Two spinless fermions in a harmonic trap with a barrier, in one dimension

Two spinless fermions (ħ = m = 1) move in the continuum on the whole line, in the potential v(x) = 0.5x² + 5 exp(−x²). They have the softened dipolar repulsion w(r) = 0.5/(r² + 0.5625)^(3/2). E is the lowest level, and E′ the second level.

Bounds, including those on orbital energies and Onsager's cost, are rounded outwards (lower ones down, upper ones up). Gaps come from the printed numbers.

Cutting the line at ±6 with Neumann conditions can only lower E, and v ≥ 18.000 outside. With one or two particles out there, their repulsion dropped and the rest bounded as below, the energy is at least 2.617 + 18.000 = 20.617 or 2 × 18.000 = 36.000. So a lower bound for |x| < 6 holds on the whole line, up to 20.617.

Inside the cuts, orbitals 1 to 4 have energies of at least 2.6175, 2.6597, 4.2904, 4.5760. Dropping w gives E ≥ 2.6175 + 2.6597 = 5.2772.

Onsager: w is positive definite, so the two particles with countercharges 0.7 and 0.7 at −1.5 and 1.5 have energy ≥ 0, self-terms included. In place of their repulsion, v gains 0.7w(|x + 1.5|) + 0.7w(|x − 1.5|), at a cost of ½(2 + 0.7² + 0.7²)w(0) + 0.49w(3) ≤ 1.775. The new levels inside the cuts give E ≥ 3.176 + 3.229 − 1.775 = 4.630, worse than dropping w.

A preliminary trial state gives E ≤ 5.3. Bazley's inequality w ≥ P[P(w + c)⁻¹P]⁻¹P − c holds for any projection P and shift c > 0. If P keeps the orbital products with energy under the cutoff 5.3 + c, all others stay at or above 5.3, and a finite matrix gives the bound. For the orbitals (1,2) alone, ⟨w⟩ ≈ 0.347 − 0.326 ≈ 0.021 would become 1/0.6577 − 1.5 ≈ 0.020 at c = 1.5. The cutoff 6.8 keeps one state and gives 5.297. The final trial state's main configurations in the first eight orbitals have these uncertified weights.
orbitals | energy | in that matrix's lowest state | in the final trial state
(1,2) | 2.6175 + 2.6597 = 5.2772 | 1.0000 | 0.9999
all others | – | under 0.0005 | 0.0001

Rayleigh–Ritz with walls at ±6 gives upper bounds, and gaps are relative to w's effect, 0.0207.
c | cutoff | Neumann states | lower | upper | gap | time
1.5 | 6.8 | 1 | 5.29773 | 5.29820 | 2.3% | 30 ms
3 | 8.3 | 5 | 5.29785 | 5.29798 | 0.63% | 20 ms
7 | 12.3 | 23 | 5.2978822 | 5.2978916 | 0.045% | 30 ms
At the fixed cutoff 8.3, c = 0.15 gives 5.296971, c = 1.5 gives 5.297753, c = 3 gives 5.297850 and c = 3.3 gives only the omitted states' 8.3 − 3.3 = 5. Altogether 5.2978822 ≤ E ≤ 5.2978916.

The same method encloses the other states.
state | bound without w (inside the cuts) | main orbitals and weight | lower | upper | minus E
second level | 6.9079 | (1,3), 91% | 7.0050389 | 7.0050442 | [1.7071473, 1.7071620]
third level | 6.9501 | (2,3), 88% | 7.0555451 | 7.0555502 | [1.7576535, 1.7576680]

Other repulsions give:
w | E | E′ − E
0.05/(r² + 0.5625)^(3/2) | [5.27934, 5.27936] | [1.64174, 1.64177]
0.125/(r² + 0.5625)^(3/2) | [5.28247, 5.28248] | [1.65667, 1.65670]
0.25/(r² + 0.5625)^(3/2) | [5.28764, 5.28765] | [1.67750, 1.67753]
0.75/(r² + 0.5625)^(3/2) | [5.30798, 5.30800] | [1.72607, 1.72611]